Extinction rate of a population with infection, gap filling and death by crowding

Each site of an infinite chain is empty (0) or holds a particle (1). Strings of adjacent sites change as follows:
1 → 0 at rate 1
10 → 11 and 01 → 11 at rate 0.5 each
101 → 111 at rate 0.5
111 → 101 at rate 2
Bound the gap α above the empty state: the supremum of the rates at which the mean particle number decays exponentially from every finite start.

Bounds are rounded outwards (lower ones down, upper ones up). The percentage width comes from the printed bounds.

Let [w] count the occurrences of a pattern w, with * for any site, and let a prime denote the expected rate of change. Empty sites can be eliminated, as in [10] = [1] − [11]. Then
[1]′ = −[11] + 0.5[1*1] − 2.5[111]
[11]′ = [1] − 3[11] + 2[1*1] − 6[111]
[1*1]′ = [11] − 2[1*1] − [111] + [1**1] − 5[1111]
[111]′ = [11] + 1.5[1*1] − 7.5[111] + [1*11] + [11*1] − 6[1111]

Lower bounds. These equations need not close. It is enough to find a combination F, at least a multiple of the particle number, with F′ ≤ −γF in every finite configuration; then α ≥ γ.
- F = [1] has F′ = −[11] + 0.5[1*1] − 2.5[111]. On the configurations 1, 11, 101, 111, 1001, 1011, 1101, 1111, −F′/F is 0, 0.50, −0.25, 1.33, 0, 0.17, 0.17, 1.75. In general −F′ + 0.5F = 1.5[11] + 0.5[001] + 2[111] ≥ 0, which does not show decay.
- F = 50[1] − 19[11] = 31[1] + 19[01] has F′ = −19[1] + 7[11] − 13[1*1] − 11[111]. On the configurations 1, 11, 101, 111, 1001, 1011, 1101, 1111, −F′/F is 0.38, 0.38, 0.51, 0.60, 0.38, 0.48, 0.48, 0.72. In general −F′ − 0.38F = 0.22[11] + 13[101] + 24[111] ≥ 0, so α ≥ 0.38.
- F = 30[1] − 13[11] − 4[1*1] + 2[111] = 15[1] + 11[01] + 4[001] + 2[011] has F′ = −13[1] + 7[11] − 8[111] − 4[1**1] + 2[1*11] + 2[11*1] + 8[1111]. On the configurations 1, 11, 101, 111, 1001, 1011, 1101, 1111, −F′/F is 0.43, 0.40, 0.46, 0.53, 0.50, 0.47, 0.47, 0.51. In general −F′ − 0.4F = 0.2[01] + 2.4[101] + 0.8[0010] + 8[0111] + 4[1001] + 1.2[1011] + 2[1101] ≥ 0, so α ≥ 0.4.

Upper bounds. Ending the process once its particles span more than 3 sites only speeds the decay. The shapes 1, 11, 101, 111 then have the generator G = [[−2,1,0,0], [2,−3,0,1], [2,0,−4.5,1.5], [0,2,3,−6]]. The vector f = (20, 26, 18, 20) has −Gf = (14, 18, 11, 14) ≤ 0.700f, so α ≤ 0.700. Widths 2, 4, 6, 9, 12 with f optimized give 1.00, 0.569, 0.483, 0.4553, 0.45122 (the last in 4 s).

An F with F′ ≥ −γF likewise gives α ≤ γ. Linear programs over the patterns up to each length, verified in integers, give:
length | α ≥ | α ≤ | seconds
1 | fails (≈ −0.50) | 3.00 | 0.1
2 | 0.381 | 0.777 | 0.2
3 | 0.418 | 0.582 | 0.2
4 | 0.4450 | 0.510 | 0.2
5 | 0.4495 | 0.475 | 0.3
6 | 0.45034 | 0.463 | 0.6
8 | 0.45050 | 0.4536 | 11

So 0.45050 ≤ α ≤ 0.45122, a width of 0.16% of the upper bound. Of the lengths tried, 2 is the first to prove exponential extinction.